Boundary terms in a cluster bound for the infinite-U Hubbard model on the square lattice with flux π at n = 1/3

Spin-½ electrons move on an infinite two-dimensional lattice with sites A and B in each cell, and the operators c are projected so that no site is doubly occupied. Each cell's bonds, with the far end's cell offset in brackets, are of two types:
  α: A–B, B–A(1,0), with t = 1
  β: A–A(0,1), with t = 1; B–B(0,1), with t = −1
Each site has four bonds.

  H = −Σ_bonds t T_ij,

with T_ij = Σ_σ (c†_iσ c_jσ + h.c.) and n_i = n_i↑ + n_i↓. There are n = 1/3 electrons per site, or 2/3 per cell, and e is the ground-state energy per site.

Take the cluster A00 B00 A01 B01 A02, with sites numbered 1 to 5 in that order. Sites are named by position, so B10 is site B of cell (1,0). Which equalities between the means of equivalent operators raise its lower bound on e most, starting from equal weights?

Bounds are rounded outwards (lower ones down, upper ones up). Gaps and percentages come from the printed numbers.

Averaging a ground state over the lattice's symmetries keeps its energy and gives equivalent terms equal means. All sites are equivalent. Symmetries may change signs of c, so within a type a hopping on a bond of opposite t counts with a minus sign. So if a cluster operator h has the same total coefficient, for each type of term, as one cell of H − μ Σ n_i, then 2e − (2/3)μ = ⟨h⟩, which is at least the lowest level λ of h over all sectors of particle number and Sᶻ. Each bound has its own best μ, and a cluster's means refer to a mixture of the lowest states of h with the right density. The cluster has the bonds α 12 34, β 13 24 35. Equal weights give
  h = −(T_12 + T_34) − (2/3)(T_13 + T_35) + (2/3) T_24 − μ[0.4(n_1 + n_2 + n_3 + n_4 + n_5)],
and e ≥ −1.0879 at μ ≈ −3.00. The largest sector has 30 states. Some of the means that should agree are (uncertified)
  T_12 0.555, T_34 0.728;
  T_13 0.485, −T_24 0.370, T_35 0.485;
  n_1 0.348, n_2 0.333, n_3 0.500, n_4 0.367, n_5 0.118.

Upper bounds come from trial states. Uncorrelated sites, filled at random, have energy 0. A Fermi sea with one fixed spin direction on each site (a net spin of 0.17 per site) gives e ≤ −0.7483. Separate strips holding 7/8 of the bonds, in matrix-product states of bond dimension 50, give e ≤ −0.6966. A gap is the distance from a lower bound to −0.7483, relative to the energy 0.7483 gained over the uncorrelated sites.

If operators F and G are equivalent in the lattice, a multiple of F − G may be added to h, and the best one forces ⟨F⟩ = ⟨G⟩. The sign changes can also make a mean vanish. Such operators are left out here, although forcing them to zero may gain more than any of these relations. For the five types of operator whose means disagree most, among simple ones on up to three orbitals, imposing just the most violated relation gives
  n_3 − n_5, with mean 0.382: e ≥ −1.0238;
  n_3 T_12 − n_5 T_34, with mean 0.277: e ≥ −1.0108;
  T_34 − T_12, with mean 0.173: e ≥ −1.0846;
  n_2 n_3 − n_4 n_5, with mean 0.155: e ≥ −1.0388;
  n_3 T_45 − n_3 T_14, with mean 0.154: e ≥ −1.0307.
Each step below makes such trials and keeps the best, reoptimizing all coefficients. An arrow is a translation, and ~ another symmetry.
step | F | G | their sites | ⟨F⟩, ⟨G⟩ before | both after | lower bound | its rise as a share of the starting gap
1 | n_3 T_12 | n_5 T_34 | A01 A00 B00 → A02 A01 B01 | 0.277, 0.000 | 0.132 | −1.0108 | 23%
2 | n_4 | n_5 | B01 ~ A02 | 0.463, 0.238 | 0.337 | −0.9923 | 5.4%
3 | n_1 T_45 | n_5 T_14 | A00 B01 A02 ~ A02 A00 B01 | 0.085, −0.098 | 0.000 | −0.9726 | 5.8%
4 | n_3 | n_1 | A01 → A00 | 0.463, 0.235 | 0.372 | −0.9611 | 3.4%
5 | n_1 | n_5 | A00 → A02 | 0.372, 0.290 | 0.329 | −0.9532 | 2.3%
6 | n_2 n_4 | n_3 n_5 | B00 B01 ~ A01 A02 | 0.073, 0.048 | 0.051 | −0.9503 | 0.9%
7 | T_35 | −T_24 | A01 A02 ~ B00 B01 | 0.494, 0.429 | 0.477 | −0.9490 | 0.4%
8 | n_2 | n_3 | B00 ~ A01 | 0.371, 0.324 | 0.333 | −0.9455 | 1.0%
9 | T_35 | T_13 | A01 A02 → A00 A01 | 0.479, 0.450 | 0.471 | −0.9429 | 0.8%

At step 2 the largest mismatch, 0.334 between T_34 and T_12, would have gained 0.0092, against 0.0185 for the one kept. Steps 1, 3 and 6 bring in operators that h did not contain. Rounded to three decimals, which removes steps 1, 3 and 6, the final certificate, at μ = −2.828, adds to h
  0.283(n_4 − n_5) + 0.566(n_3 − n_1) + 0.848(n_1 − n_5) + 0.333(T_35 + T_24) + 0.283(n_2 − n_3) + 0.333(T_35 − T_13).
With 0, 1, 2, … electrons the lowest levels are about 0.000, −0.0005, −0.0005, 0.0001, 2.31, 5.66. The proved minimum gives e ≥ [−0.0005 − 2.828 × 2/3]/2 ≥ −0.9430. A separate certificate, not shown, has less rounded coefficients, and its own minimum over all particle numbers gives −0.9429.

Optimizing the weights of H's terms imposes 7 relations and gives −0.9429. Whole families, with S_i the spin at i and S_ij = ½ c†_i σ c_j + h.c. (σ being the Pauli matrices), add next to nothing to that. The trials were of n_i n_j, S_i·S_j, n_k T_ij, S_k·S_ij, n_k n_i n_j and n_k S_i·S_j, alone and in combination.

The gap 0.1946 of the best bound splits among the terms of H by the difference of their uncertified means (each T as on the first bond of its type):
term | coefficient per site | mean in the bound | in the best trial state | part of the gap
T_ij on α bonds | −1 | 0.4714 | 0.3742 | 0.0972
T_ij on β bonds | −1 | 0.4714 | 0.3742 | 0.0972
These approximate parts add up to 0.1944.

Result: −0.9429 ≤ e ≤ −0.7483, a gap of 26%. The lower bound comes from the separate certificate for step 9.